Raising a lower bound one operator at a time: 7 electrons in 6 orbitals of ON···H···H with H1 1.76 Å from N and 0.82 Å from H4

The reacting complex ON···H···H, with H1 1.76 Å from N and 0.82 Å from H4, in a straight line. It lies in the xy plane. Bond lengths in Å: N–O 1.20. We keep 7 electrons in 6 localized ROHF/6-31G* orbitals of the doublet, and freeze the other 10. Filled in the mean field: 1 = sp(N), 2 = πz(N–O), 3 = σ(H1–H4). Half filled: 4 = π*(N–O). Empty: 5 = πz*(N–O), 6 = σ*(H1–H4).

Let a_p and b_p remove an up and a down electron from orbital p, and E_pq = a_p†a_q + b_p†b_q. Then H = Σ h_pq E_pq + ½ Σ (pq|rs) (E_pq E_rs − δ_qr E_ps) is defined by these rounded integrals, with h_pq = h_qp and (pq|rs) = (qp|rs) = (rs|pq). Any others are set to zero. That can drop small repulsion integrals, apart from their mean field, which we add to h. With that and the rounding, this H is only a model of the active space. Energies are in millihartree.
h11 = −3504, h22 = −2957, h33 = −2378, h44 = −2986, h55 = −2889, h66 = −1773, h13 = −93, h14 = −69, h16 = 123, h25 = −300, h34 = −157, h36 = −227, h46 = 147
(11|11) = 767, (11|22) = 431, (11|33) = 263, (11|44) = 591, (11|55) = 573, (11|66) = 294, (22|22) = 602, (22|33) = 205, (22|44) = 490, (22|55) = 563, (22|66) = 220, (33|33) = 622, (33|44) = 251, (33|55) = 224, (33|66) = 610, (44|44) = 596, (44|55) = 553, (44|66) = 277, (55|55) = 619, (55|66) = 247, (66|66) = 639
(12|12) = 32, (13|13) = 4, (14|14) = 95, (15|15) = 85, (16|16) = 13, (24|24) = 14, (25|25) = 176, (34|34) = 14, (36|36) = 163, (45|45) = 25, (46|46) = 21, (56|56) = 3
(11|13) = 13, (11|14) = −3, (11|16) = −62, (11|25) = 158, (11|34) = 49, (11|36) = 50, (11|46) = −64, (22|13) = 7, (22|16) = −26, (22|25) = −74, (22|34) = 33, (22|36) = 31, (22|46) = −45, (33|13) = −7, (33|14) = 40, (33|16) = 21, (33|25) = 27, (33|34) = −39, (33|36) = 16, (33|46) = 42, (44|13) = 11, (44|14) = −2, (44|16) = −40, (44|25) = 59, (44|34) = 45, (44|36) = 40, (44|46) = −63, (55|13) = 9, (55|16) = −43, (55|25) = 34, (55|34) = 41, (55|36) = 37, (55|46) = −58, (66|13) = −4, (66|14) = 45, (66|16) = 19, (66|25) = 35, (66|34) = −32, (66|36) = 23, (66|46) = 40
(12|15) = 51, (12|26) = −3, (12|56) = −6, (13|14) = 13, (13|16) = −3, (13|25) = 2, (13|34) = 6, (13|36) = 16, (13|46) = −4, (14|16) = −11, (14|34) = 2, (14|36) = 12, (15|26) = −6, (15|56) = −10, (16|25) = −17, (16|34) = −8, (16|36) = −6, (16|46) = 13, (24|26) = −2, (24|45) = 8, (24|56) = −2, (25|34) = 9, (25|36) = 8, (25|46) = −15, (26|45) = −2, (34|36) = 25, (34|46) = −13, (35|45) = 3, (36|46) = −18, (45|56) = −4

E₀ is the lowest energy of this finite-basis H for 7 electrons with total spin 1/2. ⟨H⟩ is linear in the moments γ_pq = ⟨E_pq⟩ and Γ(pq|rs) = ⟨E_pq E_rs⟩ − δ_qr γ_ps, the spin-free one- and two-electron reduced density matrices (RDMs). As H is real, we can take the state to be real, with γ_pq = γ_qp and Γ(pq|rs) = Γ(rs|pq) = Γ(qp|sr). Minimizing ⟨H⟩ over all values of the moments that meet a chosen set of necessary conditions is a semidefinite program, and gives a lower bound (the variational 2-RDM method, or bootstrap).

Our operators are the excitations E_pq, the triplet excitations M_pq = √6 b_p†a_q, the singlet pairs S_pq = b_q a_p + b_p a_q, the triplet pairs T_pq = √6 a_q a_p, the hole pairs S† and T†, and c_p = √2 a_p and c†. The square roots only clear fractions. Averaging a state over all directions of its spin leaves γ and Γ unchanged, so we always do so, for trial states too. Then γ and Γ determine the averages of our operators' products. Normal ordering gives
⟨E_pq†E_rs⟩ = δ_pr γ_qs + Γ(qp|rs)
⟨M_pq†M_rs⟩ = 3δ_pr γ_qs − Γ(qp|rs) − 2Γ(qs|rp)
⟨S_pq†S_rs⟩ = Γ(pr|qs) + Γ(ps|qr)
⟨T_pq†T_rs⟩ = Γ(pr|qs) − Γ(ps|qr)
For holes, add 2δ_pq w_rs + 2δ_rs w_pq − δ_ps w_rq − δ_rq w_ps to each Γ(pq|rs), where w = δ − γ.

The N-representability conditions that we impose are:
- Sum rules, two for the number of electrons and one for the total spin: Σ γ_pp = 7, Σ_r Γ(pq|rr) = 6γ_pq and Σ Γ(pq|qp) = −12.
- Box bounds: 0 ≤ γ_pp ≤ 2, 0 ≤ Γ(pp|qq) ≤ 4, and any other γ is within ±1 and Γ within ±2.
- ⟨A†A⟩ ≥ 0 for each single operator A above.
- The square O†O has ⟨O†O⟩ ≥ 0 for every real combination O of the operators in a chosen basis, so that their moment matrix ⟨A†B⟩ is positive semidefinite. It has a block for each type of operator, and the constant 1 counts as type E. Complete blocks give the P (S, T), Q (S†, T†) and G (E, M) conditions.

This H is small enough to diagonalize, so we do that first. To make a trial state, we take the main kets of the exact lowest state, and optimize and round their amplitudes. This trial state, which we don't normalize, gives an upper bound. In its kets, pq creates the singlet pair a_p†b_q† + a_q†b_p†, pp creates a_p†b_p†, and a lone p creates a_p†.
ψ = 200|11 22 33 4⟩ − 43|11 33 55 4⟩ − 23|11 22 66 4⟩ − 12|22 33 55 4⟩ − 7|11 24 33 5⟩ + 5|11 22 44 6⟩ + 5|11 55 66 4⟩ + 4|11 22 34 6⟩ − 3|11 22 66 3⟩ + 3|11 25 33 4⟩ + 2|11 22 36 4⟩ + 2|11 25 33 6⟩ − 2|16 22 44 3⟩ − |11 25 36 4⟩ − |12 33 56 4⟩ − |13 22 66 4⟩ + |16 25 33 4⟩ + |22 55 66 4⟩
Its energy is U ≈ −12672.289, and its correlation energy, counted from its first ket, is 64. The orbitals hold 1.99, 1.91, 1.97, 1.00, 0.10 and 0.03 electrons. By the gap we mean U minus the lower bound, and by a gain or loss a rise or fall of the lower bound. We also solve with complete blocks beforehand, and use that bound and E₀ to judge our progress and decide when to stop.

We start from 36 operators, and add 30 by a quick search that, after each solve, takes the candidate with the highest estimated gain per operator. That gives this basis:
Complete blocks: S, T
Block E: 1, E25, E33, E34, E44, E55, E66
Block S†: all but S16†, S23†, S26†, S35†, S45†, S46† and S66†
Block T†: all but T14†, T23†, T25†, T35†, T45† and T56†
The bound is then −12770.7.

At each step we look for single operators or small groups that would rule out the current minimizer, and shortlist them, mainly by cheap estimates that use ψ. We try each candidate by solving again, and keep the one that raises the bound most per operator. Those that we show or work through are picked afterwards: the winner, and a sample that favours large gains and violations. Choices are made before rounding, and ties or very near ties are broken arbitrarily. Gains, losses and computed bounds follow from the rounded gaps, so a very small gain or loss shows as zero. Moments, matrix entries, weights and other diagnostics are each rounded from unrounded values, so they can disagree in the last digits, or show as zero when small. Numbers are computed in floating point unless they are called proved. Proved bounds are rounded outwards, and the windows between them come from the printed numbers, as do percentages. By the minimizer we mean the optimal moments, taken near their analytic centre if they aren't unique.

In tables, O combines the new operators, and perhaps some already in the basis, so that its square has a negative average at the minimizer.

Steps 1 to 6, showing only what we keep:
step | gap | add | O | ⟨O†O⟩ | in ψ | gain
1 | 98.4 | S66† | S33† + 0.2 S66† | −0.16 | 0.031 | 10.9
2 | 87.5 | E52 | E34 + 0.4 E52 | −0.27 | 0.32 | 11.4
3 | 76.1 | S16† | S11† − S16† | −0.80 | 0.021 | 8.1
4 | 68.0 | E16 | E16 − 0.8 E25 − 0.4 E52 | −0.37 | 0.091 | 6.3
5 | 61.7 | E31 | E31 + 0.7 E25 + 0.5 E44 | −1.8 | 0.36 | 7.0
6 | 54.7 | E11 | E34 + 0.7 E11 − 0.6 E33 | −1.6 | 0.09 | 4.0

The dual solution is a certificate: it writes ⟨H⟩ as the bound plus nonnegative terms, such as weighted squares. A term's slack is its value in ψ, so the slacks add up to the gap and show where the bound, or ψ, falls short. In a tight certificate, an operator's square can therefore have a large weight only if the operator nearly annihilates ψ. A certificate's split into squares isn't unique, so squares that we quote in different places can come from different splits. If a square averages to −v at the minimizer, forcing it up to zero should raise the bound by about kv²/2, where k is its stiffness. A new operator often gains more than that, since it allows other squares too. One extra solve gives the stiffness of every square: 1/k = gᵀ(∇²Φ)⁻¹g, where g is the gradient of that average with respect to the independent moments, and Φ = −μ Σ log det is the interior-point solver's barrier, summed over the blocks and scalar inequalities, at the central path's point with μ = gap/200.

Step 7. The gap is 50.7. We try 25 candidates, and show 13.
Terms with most slack, taking at most one from each block: the square of T56 − 0.53 T26 − 0.22 T24 + 0.15 T23 + … with weight 28 has 7; the square of S46 + 0.91 S66 + 0.41 S16 + 0.22 S33 + … with weight 64 has 6; the square of E66 + 0.94 E33 − 0.75 E25 − 0.87 + … with weight 67 has 3.8.
(a) The minimizer has Γ(25|46) = 0.35 (0.02 in ψ; coefficient −30 in ⟨H⟩, counting every term with this moment), Γ(25|64) = 0.05 (0.00 in ψ; coefficient −30 in ⟨H⟩), γ22 = 1.90, γ55 = 0.13, γ66 = 0.07, Γ(25|25) = −0.43, Γ(25|52) = −0.02 and Γ(46|64) = −0.01. For O = E25 − E46 + 0.4 E52,
⟨O†O⟩ = [γ55 + Γ(25|52)] + [γ66 + Γ(46|64)] + 0.16[γ22 + Γ(25|52)] − 2Γ(25|64) + 0.8Γ(25|25) − 0.8Γ(25|46) = 0.11 + 0.06 + 0.30 − 0.10 − 0.34 − 0.28 = −0.25, against 0.079 in ψ.
Adding E46 would give the enlarged matrix the lowest eigenvalue −0.19, whose eigenvector's square has stiffness 200, which suggests a gain of 3.6. It gains 5.3.
(b) The minimizer has γ44 = 1.03. For O = E25 − 0.3 E64 + 0.2 E52,
⟨O†O⟩ = [γ55 + Γ(25|52)] + 0.09[γ44 + Γ(46|64)] + 0.04[γ22 + Γ(25|52)] − 0.6Γ(25|46) + 0.4Γ(25|25) − 0.12Γ(25|64) = 0.110 + 0.092 + 0.075 − 0.210 − 0.172 − 0.006 = −0.111, against 0.084 in ψ.
Adding E64 would give eigenvalue −0.14 and stiffness 260, so we expect 2.5. It gains 6.0.
(c) The minimizer has Γ(14|16) = 0.175 (0.00 in ψ; coefficient −22 in ⟨H⟩), γ11 = 1.967, Γ(11|11) = 1.967 and Γ(44|66) = 0.07. For O = S11† − 0.3 S46†,
⟨O†O⟩ = [4 − 4γ11 + 2Γ(11|11)] + 0.09[2 − γ44 − γ66 + Γ(44|66) + Γ(46|64)] − 1.2Γ(14|16) = 0.066 + 0.086 − 0.210 = −0.058, against 0.10 in ψ.
Adding S46† would give eigenvalue −0.17 and stiffness 78, so we expect 1.1. It gains 3.2.
Gains from other candidates: E36 → 4.1; E36, E43 and E63 → 11.1; E36 and E63 → 6.3; E36, E63 and E64 → 17.5; M12, M32 and M35 → 0.6; M13 and M22 → 0.2; S23† → 0.9; S45† → 1.4; T14† → 1.5; T45† → 0.2.
We keep E64, which moves an electron from π*(N–O) to σ*(H1–H4).

Step 8. The gap is 44.7. We try 24 candidates, and show 11.
(a) The minimizer has Γ(14|16) = 0.18 (0.00 in ψ; coefficient −22 in ⟨H⟩) and Γ(34|36) = −0.15 (−0.02 in ψ; coefficient 50 in ⟨H⟩). For A = S11†, B = S33† and C = S46†,
⟨A†A⟩ = 4 − 4γ11 + 2Γ(11|11) = 0.06
⟨A†B⟩ = 2Γ(13|13) = 0.02, ⟨B†B⟩ = 4 − 4γ33 + 2Γ(33|33) = 0.11
⟨A†C⟩ = 2Γ(14|16) = 0.36, ⟨B†C⟩ = 2Γ(34|36) = −0.30, ⟨C†C⟩ = 2 − γ44 − γ66 + Γ(44|66) + Γ(46|64) = 1.00
So O = A − 0.7B − 0.5C has ⟨O†O⟩ = −0.23, against 0.25 in ψ.
Adding S46† would give eigenvalue −0.19 and stiffness 90, so we expect 1.6. It gains 4.3.
(b) The minimizer has Γ(25|36) = −0.60 (−0.02 in ψ; coefficient 16 in ⟨H⟩), γ22 = 1.90, γ33 = 1.93, γ55 = 0.13, Γ(25|25) = −0.43, Γ(25|52) = −0.03, Γ(25|63) = −0.07 and Γ(36|63) = 0.00. For O = E25 + 0.3 E63 + 0.2 E52,
⟨O†O⟩ = [γ55 + Γ(25|52)] + 0.09[γ33 + Γ(36|63)] + 0.04[γ22 + Γ(25|52)] + 0.6Γ(25|36) + 0.4Γ(25|25) + 0.12Γ(25|63) = 0.100 + 0.174 + 0.075 − 0.360 − 0.172 − 0.008 = −0.191, against 0.17 in ψ.
Adding E63 would give eigenvalue −0.18 and stiffness 290, so we expect 4.7. It gains 9.0.
Gains from other candidates: E14 → 1.1; E36, E43 and E63 → 15.7; E36 and E63 → 11.5; E43 → 3.3; M13 and M25 → 0.3; S23† → 0.7; T14† → 1.2; T23† → 0.7; T45† → 0.2.
We keep E63, which moves an electron from σ(H1–H4) to σ*(H1–H4).

Step 9. The gap is 35.7. We try 22 candidates, and show 10.
Terms with most slack: the square of E25 + 0.66 E34 − 0.58 E66 − 0.55 E33 + … with weight 61 has 5; the square of S46 + 0.71 S66 + 0.51 S16 − 0.38 S36 + … with weight 56 has 5.
(a) The minimizer has Γ(23|42) = 1.15 (0.00 in ψ; coefficient 0 in ⟨H⟩), γ22 = 1.90, γ44 = 0.99, Γ(22|22) = 1.90, Γ(22|34) = 0.10, Γ(33|44) = 1.93 and Γ(34|43) = −0.91. For O = M22 + M34,
⟨O†O⟩ = [3γ22 − 3Γ(22|22)] + [3γ44 − 2Γ(33|44) − Γ(34|43)] − 2[Γ(22|34) + 2Γ(23|42)] = 0.00 + 0.02 − 4.80 = −4.78, against 0.06 in ψ.
Adding M22 and M34 would give eigenvalue −2.4 and stiffness 0.21, so we expect 0.6. They gain 0.2. The new minimizer satisfies this square mainly by moving Γ(23|42) from 1.15 to −0.04.
(b) The minimizer has Γ(14|16) = 0.21 (0.00 in ψ; coefficient −22 in ⟨H⟩) and Γ(34|36) = −0.13 (−0.02 in ψ; coefficient 50 in ⟨H⟩). For A = S11†, B = S33† and C = S46†,
⟨A†A⟩ = 4 − 4γ11 + 2Γ(11|11) = 0.06
⟨A†B⟩ = 2Γ(13|13) = 0.02, ⟨B†B⟩ = 4 − 4γ33 + 2Γ(33|33) = 0.09
⟨A†C⟩ = 2Γ(14|16) = 0.41, ⟨B†C⟩ = 2Γ(34|36) = −0.25, ⟨C†C⟩ = 2 − γ44 − γ66 + Γ(44|66) + Γ(46|64) = 1.03
So O = A − 0.6B − 0.5C has ⟨O†O⟩ = −0.23, against 0.25 in ψ.
Adding S46† would give eigenvalue −0.20 and stiffness 92, so we expect 1.8. It gains 4.1.
(c) The minimizer has Γ(11|46) = 0.17 (0.01 in ψ; coefficient −128 in ⟨H⟩) and Γ(14|61) = −0.14 (0.00 in ψ; coefficient −22 in ⟨H⟩). For A = T14† and B = T16†,
⟨A†A⟩ = 6 − 3γ11 − 3γ44 + Γ(11|44) − Γ(14|41) = 0
⟨A†B⟩ = −3γ46 + Γ(11|46) − Γ(14|61) = 0.22, ⟨B†B⟩ = 6 − 3γ11 − 3γ66 + Γ(11|66) − Γ(16|61) = 0.01
So O = A − B has ⟨O†O⟩ = −0.43, against 0.031 in ψ.
Adding T14† would give eigenvalue −0.24 and stiffness 33, so we expect 1.0. It gains 1.8.
Gains from other candidates: E36 → 2.5; M11 and M46 → 0.7; M22, M34 and M43 → 0.2; S23† → 0.3; S26† → 0.3; T23† → 0.2; T45† → 0.2.
We keep S46†, which puts a singlet pair into π*(N–O) and σ*(H1–H4).

Step 10. The gap is 31.6. We try 21 candidates, and show 7.
Slack in each block or other part of the certificate, leaving out any that rounds to zero: single operators 0.8, E 6.8, S 6.9, S† 6.0, T 5.2, T† 5.9.
The off-diagonal moments that lower the minimizer's energy most, relative to ψ, are Γ(11|46) = 0.14 (0.01 in ψ; coefficient −128 in ⟨H⟩), Γ(36|36) = −0.31 (−0.23 in ψ; coefficient 163 in ⟨H⟩) and Γ(15|15) = −0.22 (−0.11 in ψ; coefficient 85 in ⟨H⟩).
The minimizer has Γ(14|25) = 0.30 (0.00 in ψ; coefficient 0 in ⟨H⟩) and Γ(15|24) = −0.22 (0.00 in ψ; coefficient 0 in ⟨H⟩). For A = T12†, B = T26† and C = T45†,
⟨A†A⟩ = 6 − 3γ11 − 3γ22 + Γ(11|22) − Γ(12|21) = 0.048
⟨A†B⟩ = 3γ16 + Γ(12|26) − Γ(16|22) = 0.08, ⟨B†B⟩ = 6 − 3γ22 − 3γ66 + Γ(22|66) − Γ(26|62) = 0.28
⟨A†C⟩ = Γ(14|25) − Γ(15|24) = 0.52, ⟨B†C⟩ = Γ(24|65) − Γ(25|64) = −0.07, ⟨C†C⟩ = 6 − 3γ44 − 3γ55 + Γ(44|55) − Γ(45|54) = 2.82
So O = A − 0.3B − 0.2C has ⟨O†O⟩ = −0.078, against 0.14 in ψ.
Adding T45† would give eigenvalue −0.085 and stiffness 13, so we expect less than 0.1. It gains 0.3.
Other candidates:
add | lowest eigenvector of the enlarged matrix | eigenvalue −v | eigenvector's square in ψ | k | kv²/2 | gain
E36 | 0.7 E36 + 0.6 E25 + 0.3 E44 + 0.1 E63 + … | −0.16 | 0.005 | 140 | 1.8 | 2.5
E43 | 0.8 E25 − 0.5 E16 + 0.3 E43 + 0.2 E52 + … | −0.10 | 0.079 | 240 | 1.2 | 3.2
M22, M34 | 0.7 M22 + 0.7 M34 | −2.4 | 0.03 | 0.21 | 0.6 | 0.3
M23, M24 | 0.7 M24 + 0.7 M23 | −1.0 | 0.20 | 0.84 | 0.4 | 0.2
S23† | 0.7 S23† − 0.7 S24† − 0.2 S12† + … | −1.3 | 0.02 | 0.74 | 0.6 | 0.3
T14† | 0.7 T14† − 0.6 T16† − 0.2 T36† − 0.1 T13† + … | −0.19 | 0.015 | 36 | 0.6 | 1.4
We keep E43, which moves an electron from σ(H1–H4) to π*(N–O).

Step 11. The gap is 28.41. We try 21 candidates, and show 9.
(a) The minimizer has Γ(13|52) = −0.065 (0.00 in ψ; coefficient 4 in ⟨H⟩), γ22 = 1.90, γ33 = 1.95, γ55 = 0.13, Γ(13|25) = 0.01, Γ(13|31) = −1.94, Γ(25|25) = −0.43 and Γ(25|52) = −0.03. For O = E13 + E25 + 0.2 E52,
⟨O†O⟩ = [γ33 + Γ(13|31)] + [γ55 + Γ(25|52)] + 0.04[γ22 + Γ(25|52)] + 2Γ(13|52) + 0.4Γ(13|25) + 0.4Γ(25|25) = 0.010 + 0.100 + 0.075 − 0.130 + 0.004 − 0.172 = −0.113, against 0.013 in ψ.
Adding E13 would give eigenvalue −0.064 and stiffness 36, so we expect 0.07. It gains 0.43.
(b) The minimizer has Γ(25|64) = 0.074 (0.00 in ψ; coefficient −30 in ⟨H⟩), γ55 = 0.134, γ66 = 0.05, Γ(25|46) = 0.00, Γ(25|52) = −0.027 and Γ(46|64) = −0.02. For O = E25 − 0.9 E46 + 0.2 E52,
⟨O†O⟩ = [γ55 + Γ(25|52)] + 0.81[γ66 + Γ(46|64)] + 0.04[γ22 + Γ(25|52)] − 1.8Γ(25|64) + 0.4Γ(25|25) − 0.36Γ(25|46) = 0.107 + 0.024 + 0.075 − 0.133 − 0.172 + 0.000 = −0.099, against 0.018 in ψ.
Adding E46 would give eigenvalue −0.11 and stiffness 280, so we expect 1.7. It gains 3.09.
(c) The minimizer has Γ(23|42) = 1.13 (0.00 in ψ; coefficient 0 in ⟨H⟩), γ44 = 1.00, Γ(22|22) = 1.90, Γ(22|34) = 0.11, Γ(33|44) = 1.95 and Γ(34|43) = −0.94. For O = M22 + M34,
⟨O†O⟩ = [3γ22 − 3Γ(22|22)] + [3γ44 − 2Γ(33|44) − Γ(34|43)] − 2[Γ(22|34) + 2Γ(23|42)] = 0.00 + 0.04 − 4.74 = −4.70, against 0.06 in ψ.
Adding M22 and M34 would give eigenvalue −2.3 and stiffness 0.12, so we expect 0.32. They gain 0.12. The new minimizer satisfies this square mainly by moving Γ(23|42) from 1.13 to −0.05.
Gains from other candidates: E36 → 2.91; M11 and M66 → 0.56; M12 and M21 → 0.53; M22, M34 and M43 → 0.12; S23† → 0.14; S45† → 1.07.
We keep E46, which moves an electron from σ*(H1–H4) to π*(N–O). Since E46 takes an electron from the nearly empty σ*(H1–H4), it nearly annihilates ψ, and its square averages to only 0.015 there. The new certificate has E46 in the square of E46 + 0.92 E66 + 0.85 E33 − 0.26 E25 + …, with weight 38, and its cross terms with E46 supply −19 of the coefficient −30 of Γ(25|64) in ⟨H⟩.

Step 12. The gap is 25.32. We try 20 candidates, and show 11.
Terms with most slack: the square of T46 + 0.83 T16 + 0.15 T36 − 0.09 T34 + … with weight 28 has 3.9; the square of S45 + 0.27 S24 − 0.19 S56 − 0.17 S26 + … with weight 31 has 3.0.
(a) The minimizer has Γ(23|42) = 1.13 (0.00 in ψ; coefficient 0 in ⟨H⟩). For A = T23† and B = T24†,
⟨A†A⟩ = 6 − 3γ22 − 3γ33 + Γ(22|33) − Γ(23|32) = 0
⟨A†B⟩ = −3γ34 + Γ(22|34) − Γ(23|42) = −1.15, ⟨B†B⟩ = 6 − 3γ22 − 3γ44 + Γ(22|44) − Γ(24|42) = 0.20
So O = A + 0.9B has ⟨O†O⟩ = −1.9, against 0.11 in ψ.
Adding T23† would give eigenvalue −1.2 and stiffness 0.28, so we expect 0.20. It gains 0.15. The new minimizer satisfies this square mainly by moving Γ(23|42) from 1.13 to 0.01.
(b) The minimizer has Γ(25|63) = −0.107 (0.01 in ψ; coefficient 16 in ⟨H⟩), γ22 = 1.90, γ55 = 0.12, γ66 = 0.05, Γ(25|25) = −0.43, Γ(25|36) = −0.01, Γ(25|52) = −0.01 and Γ(36|63) = 0.00. For O = E25 + 0.9 E36 + 0.2 E52,
⟨O†O⟩ = [γ55 + Γ(25|52)] + 0.81[γ66 + Γ(36|63)] + 0.04[γ22 + Γ(25|52)] + 1.8Γ(25|63) + 0.4Γ(25|25) + 0.36Γ(25|36) = 0.110 + 0.041 + 0.076 − 0.193 − 0.172 − 0.004 = −0.142, against 0.033 in ψ.
Adding E36 would give eigenvalue −0.16 and stiffness 170, so we expect 2.2. It gains 2.85.
(c) The minimizer has Γ(24|62) = 0.18 (0.00 in ψ; coefficient −4 in ⟨H⟩), Γ(22|22) = 1.89, Γ(22|46) = 0.00, Γ(44|66) = 0.07 and Γ(46|64) = −0.03. For O = M22 + M46,
⟨O†O⟩ = [3γ22 − 3Γ(22|22)] + [3γ66 − 2Γ(44|66) − Γ(46|64)] − 2[Γ(22|46) + 2Γ(24|62)] = 0.03 + 0.04 − 0.72 = −0.65, against 0.053 in ψ.
Adding M22 and M46 would give eigenvalue −0.34 and stiffness 6.2, so we expect 0.36. They gain 0.17. The new minimizer satisfies this square mainly by moving Γ(24|62) from 0.18 to 0.01.
Gains from other candidates: E13 → 0.15; E14 → 2.57; E24 and E54 → 0.57; E41 → 0.23; M13, M22 and M34 → 0.09; S23† → 0.10; S45† → 1.25; T45† → 0.28.
We keep E36, which moves an electron from σ*(H1–H4) to σ(H1–H4). To see why E36 and E63 go together, note that E36|11 22 66 4⟩ = E63|11 22 33 4⟩. These kets have amplitudes −23 and 200 in ψ, so they cancel in E36 + 0.12 E63. Its square averages to 0.0013 in ψ, against 0.027 for E36 alone. The new certificate has E36 in the square of E36 − 0.31 E16 + 0.15 E63 − 0.3 + …, with weight 137, and its cross terms with E36 supply 42 of the coefficient 163 of Γ(36|36) in ⟨H⟩.

Step 13. The gap is 22.47. We try 18 candidates, and show 11.
Slack by part: single operators 0.5, E 3.3, S 6.3, S† 5.3, T 3.7, T† 3.4.
(a) The minimizer has Γ(23|45) = 0.24 (0.00 in ψ; coefficient 0 in ⟨H⟩) and Γ(15|23) = −0.10 (0.00 in ψ; coefficient 0 in ⟨H⟩). For A = T35†, B = T12† and C = T24†,
⟨A†A⟩ = 6 − 3γ33 − 3γ55 + Γ(33|55) − Γ(35|53) = 0.10
⟨A†B⟩ = Γ(13|25) − Γ(15|23) = 0.13, ⟨B†B⟩ = 6 − 3γ11 − 3γ22 + Γ(11|22) − Γ(12|21) = 0.01
⟨A†C⟩ = Γ(23|45) − Γ(25|43) = 0.23, ⟨B†C⟩ = 3γ14 + Γ(12|24) − Γ(14|22) = −0.02, ⟨C†C⟩ = 6 − 3γ22 − 3γ44 + Γ(22|44) − Γ(24|42) = 0.16
So O = A − 0.8B − 0.7C has ⟨O†O⟩ = −0.37, against 0.15 in ψ.
Adding T35† would give eigenvalue −0.20 and stiffness 5.5, so we expect 0.11. It gains 0.20.
(b) The minimizer has Γ(24|62) = 0.13 (0.00 in ψ; coefficient −4 in ⟨H⟩), γ22 = 1.90, γ66 = 0.05, Γ(22|22) = 1.90, Γ(22|46) = −0.01, Γ(44|66) = 0.07 and Γ(46|64) = −0.01. For O = M22 + M46,
⟨O†O⟩ = [3γ22 − 3Γ(22|22)] + [3γ66 − 2Γ(44|66) − Γ(46|64)] − 2[Γ(22|46) + 2Γ(24|62)] = 0.00 + 0.02 − 0.50 = −0.48, against 0.053 in ψ.
Adding M22 and M46 would give eigenvalue −0.25 and stiffness 12, so we expect 0.38. They gain 0.23. The new minimizer satisfies this square mainly by moving Γ(24|62) from 0.13 to 0.00.
(c) The minimizer has Γ(14|25) = 0.22 (0.00 in ψ; coefficient 0 in ⟨H⟩), γ44 = 1.01, γ55 = 0.11, Γ(14|41) = −0.99, Γ(14|52) = 0.018, Γ(25|25) = −0.43 and Γ(25|52) = −0.01. For O = E14 − 0.9 E25 − 0.3 E52,
⟨O†O⟩ = [γ44 + Γ(14|41)] + 0.81[γ55 + Γ(25|52)] + 0.09[γ22 + Γ(25|52)] − 1.8Γ(14|52) − 0.6Γ(14|25) + 0.54Γ(25|25) = 0.020 + 0.081 + 0.170 − 0.032 − 0.132 − 0.232 = −0.125, against 0.030 in ψ.
Adding E14 would give eigenvalue −0.11 and stiffness 17, so we expect 0.10. It gains 4.51.
Gains from other candidates: E41 → 4.10; E61 → 0.88; M25, M34 and M52 → 0.20; S23† → 0.00; S35† → 0.33; S45† → 1.28; T14† → 0.17; T23† → 0.00.
We keep E14, which moves an electron from π*(N–O) to sp(N). Since E14 puts an electron into the nearly full sp(N), it nearly annihilates ψ, and its square averages to only 0.0037 there. The new certificate has E14 in the square of E36 + 0.88 E66 + 0.86 E33 + 0.44 E14 − 1.86 + …, with weight 91, and its cross terms with E14 supply 69 of the coefficient 80 of Γ(14|33) in ⟨H⟩.

Step 14. The gap is 17.96. We try 18 candidates, and show 6.
Terms with most slack: the square of S45 + 0.24 S24 − 0.16 S26 − 0.16 S56 + … with weight 35 has 3.0; the square of E33 + 0.97 E66 − 0.81 E25 − 1.28 + … with weight 63 has 2.2.
Off the diagonal, the energy is lowered most by γ25 = 0.066 (0.048 in ψ; coefficient −600 in ⟨H⟩), γ34 = 0.027 (0.002 in ψ; coefficient −314 in ⟨H⟩), Γ(15|15) = −0.19 (−0.11 in ψ; coefficient 85 in ⟨H⟩) and Γ(16|25) = 0.19 (0.03 in ψ; coefficient −34 in ⟨H⟩).
add | eigenvector | −v | in ψ | k | kv²/2 | gain
E41 | 0.9 E36 − 0.2 E46 + 0.2 E41 + 0.1 E25 + … | −0.026 | 0.026 | 2400 | 0.81 | 2.19
S35† | 0.7 S35† − 0.7 S24† + 0.1 S12† + 0.03 S15† + … | −0.27 | 0.037 | 13 | 0.47 | 0.32
S45† | S24† + 0.3 S45† − 0.1 S12† − 0.08 S15† + … | −0.074 | 0.070 | 400 | 1.1 | 1.23
T14† | 0.7 T14† − 0.7 T13† − 0.2 T16† − 0.1 T36† + … | −0.036 | 0.022 | 190 | 0.12 | 0.17
T35† | 0.7 T35† − 0.6 T24† − 0.4 T12† − 0.2 T26† + … | −0.20 | 0.10 | 5.4 | 0.11 | 0.19
T45† | 0.9 T12† + 0.4 T24† + 0.2 T26† + 0.05 T45† + … | −0.0075 | 0.042 | 150 | <0.01 | 0.02
We keep E41, which moves an electron from sp(N) to π*(N–O).

Step 15. The gap is 15.77. We try 17 candidates, and show 10.
Slack by part: single operators 0.7, E 3.9, S 4.9, S† 3.5, T 1.6, T† 1.2.
(a) The minimizer has Γ(24|45) = −0.28 (−0.08 in ψ; coefficient 16 in ⟨H⟩) and Γ(24|42) = −1.01 (−0.95 in ψ; coefficient 14 in ⟨H⟩). For A = S24† and B = S45†,
⟨A†A⟩ = 2 − γ22 − γ44 + Γ(22|44) + Γ(24|42) = 0.00
⟨A†B⟩ = −γ25 + Γ(24|45) + Γ(25|44) = −0.28, ⟨B†B⟩ = 2 − γ44 − γ55 + Γ(44|55) + Γ(45|54) = 0.93
So O = A + 0.3B has ⟨O†O⟩ = −0.084, against 0.086 in ψ.
Adding S45† would give eigenvalue −0.081 and stiffness 380, so we expect 1.2. It gains 1.30.
(b) The minimizer has Γ(16|61) = −0.005 (−0.027 in ψ; coefficient 13 in ⟨H⟩), γ11 = 1.984, γ66 = 0.035, Γ(11|11) = 1.984, Γ(11|66) = 0.054 and Γ(66|66) = 0.035. For O = M11 + M66,
⟨O†O⟩ = [3γ11 − 3Γ(11|11)] + [3γ66 − 3Γ(66|66)] − 2[Γ(11|66) + 2Γ(16|61)] = 0.000 + 0.000 − 0.088 = −0.088, against 0.0050 in ψ.
Adding M11 and M66 would give eigenvalue −0.043 and stiffness 570, so we expect 0.53. They gain 0.66.
(c) The minimizer has Γ(23|45) = 0.25 (0.00 in ψ; coefficient 0 in ⟨H⟩) and Γ(15|23) = −0.08 (0.00 in ψ; coefficient 0 in ⟨H⟩). For A = T35†, B = T12† and C = T24†,
⟨A†A⟩ = 6 − 3γ33 − 3γ55 + Γ(33|55) − Γ(35|53) = 0.07
⟨A†B⟩ = Γ(13|25) − Γ(15|23) = 0.11, ⟨B†B⟩ = 6 − 3γ11 − 3γ22 + Γ(11|22) − Γ(12|21) = 0.01
⟨A†C⟩ = Γ(23|45) − Γ(25|43) = 0.24, ⟨B†C⟩ = 3γ14 + Γ(12|24) − Γ(14|22) = −0.03, ⟨C†C⟩ = 6 − 3γ22 − 3γ44 + Γ(22|44) − Γ(24|42) = 0.20
So O = A − 0.7B − 0.7C has ⟨O†O⟩ = −0.35, against 0.15 in ψ.
Adding T35† would give eigenvalue −0.20 and stiffness 4.9, so we expect 0.10. It gains 0.18.
Gains from other candidates: E13 → 0.24; E15, E32 and E45 → 0.27; E61 → 0.85; M12 and M21 → 0.49; M25, M34 and M52 → 0.23; S35† → 0.33; T14† → 0.05.
We keep S45†, which puts a singlet pair into π*(N–O) and πz*(N–O).

Step 16. The gap is 14.47. We try 15 candidates, and show 7.
add | eigenvector | −v | in ψ | k | kv²/2 | gain
E61 | 0.8 E25 + 0.5 E34 + 0.2 E52 − 0.09 E61 + … | −0.017 | 0.022 | 3000 | 0.43 | 0.82
M11, M66 | 0.7 M11 + 0.7 M66 | −0.044 | 0.0025 | 570 | 0.55 | 0.60
M12, M21 | 0.9 M12 + 0.4 M21 | −0.027 | 0.0045 | 910 | 0.33 | 0.50
S23† | 0.7 S23† + 0.5 S15† + 0.4 S24† + 0.3 S12† + … | −0.090 | 0.010 | 0.26 | <0.01 | 0.00
S35† | 0.7 S35† − 0.7 S24† − 0.06 S12† − 0.05 S45† + … | −0.25 | 0.035 | 5.4 | 0.17 | 0.15
T35† | 0.7 T35† − 0.6 T24† + 0.3 T15† − 0.2 T26† + … | −0.18 | 0.10 | 4.6 | 0.07 | 0.10
T56† | 0.7 T15† − 0.6 T12† − 0.3 T26† − 0.05 T56† + … | −0.013 | 0.037 | 370 | 0.03 | 0.12
We keep E61, which moves an electron from sp(N) to σ*(H1–H4).

Step 17. The gap is 13.65. We try 14 candidates, and show 8.
add | eigenvector | −v | in ψ | k | kv²/2 | gain
E13 | 0.7 E13 + 0.7 E25 + 0.1 E52 + 0.04 E55 + … | −0.19 | 0.005 | 43 | 0.78 | 0.49
M12, M21 | 0.9 M12 + 0.3 M21 | −0.032 | 0.0034 | 970 | 0.50 | 0.75
M25, M34, M52 | 0.7 M34 + 0.7 M25 − 0.1 M52 | −0.49 | 0.023 | 1.4 | 0.17 | 0.12
S23† | 0.7 S23† + 0.6 S15† + 0.4 S12† − 0.1 S24† + … | −0.092 | 0.0021 | 0.21 | <0.01 | 0.00
S26† | 0.8 S24† − 0.6 S26† + 0.3 S12† + 0.1 S45† + … | −0.071 | 0.057 | 87 | 0.22 | 0.30
S35† | 0.7 S35† − 0.7 S24† − 0.05 S45† − 0.03 S12† + … | −0.26 | 0.035 | 5.7 | 0.19 | 0.16
T23† | 0.7 T15† − 0.7 T23† − 0.1 T12† − 0.07 T24† + … | −0.33 | 0.003 | 0.66 | 0.04 | 0.01
T35† | 0.7 T35† − 0.6 T24† − 0.4 T12† − 0.3 T26† + … | −0.20 | 0.10 | 3.1 | 0.06 | 0.10
We keep E13, which moves an electron from σ(H1–H4) to sp(N).

With 17 operators added, the bound is −12685.45 and the gap is 13.16. We stop here to keep the program small.

To judge what completing one block would gain, we can add up kv²/2 over the negative eigenvectors that it would have at the last minimizer:
block | lowest eigenvalue | Σ kv²/2 | gain
E | −0.25 | 0.12 | 1.44
M | −0.54 | 0.86 | 6.18
S† | −0.27 | 0.07 | 0.53
T† | −0.17 | 0.09 | 0.46
Completing every block, which gives all of P, Q and G, would leave a gap of 6.52. Adding the T1 and T2 conditions as well, ⟨O†O + OO†⟩ ≥ 0 for every cubic O, would leave 1.550.

To see which of the first 16 choices still matter, we take each out of the final basis in turn:
operators | gain when added | loss if removed now
S66† | 10.9 | 2.01
E52 | 11.4 | 14.49
S16† | 8.1 | 1.16
E16 | 6.3 | 5.03
E31 | 7.0 | 0.39
E11 | 4.0 | 1.25
E64 | 6.0 | 2.84
E63 | 9.0 | 5.05
S46† | 4.1 | 2.51
E43 | 3.2 | 3.17
E46 | 3.09 | 3.73
E36 | 2.85 | 7.01
E14 | 4.51 | 2.47
E41 | 2.19 | 2.18
S45† | 1.30 | 1.28
E61 | 0.82 | 1.07

The sum-of-squares certificate for the conditions that we chose, rounded to rational numbers and verified in exact arithmetic, proves E₀ ≥ −12685.45. These are some of its main squares:
weight | operator | slack
370 | E36 + 0.13 E63 − 0.13 E46 + 0.08 E34 + … | 0.5
186 | E66 + 0.95 E33 + 0.38 E46 − 2.03 + … | 0.7
180 | E25 + 0.24 E52 + 0.2 E11 − 0.5 + … | 0.7
177 | S11† + 0.15 S25† + 0.13 S44† + 0.1 S55† + … | 0.7
69 | S25† − 0.77 S22† − 0.14 S55† − 0.07 S16† + … | 0.1
45 | S55 + 0.23 S22 + 0.08 S11 + 0.08 S44 + … | 0.3
The sum E33 + E66 counts the electrons in σ(H1–H4) and σ*(H1–H4) together, and that number fluctuates much less than its parts: its variance is 0.0013 in ψ, against 0.054 for E66 alone.

With the trial state, we have proved −12685.45 ≤ E₀ ≤ −12672.28, a window of 13.17, or 21% of ψ's correlation energy. Our earlier diagonalization gave E₀ ≈ −12673.14, so the lower bound is off by 12.31 and the upper by 0.86.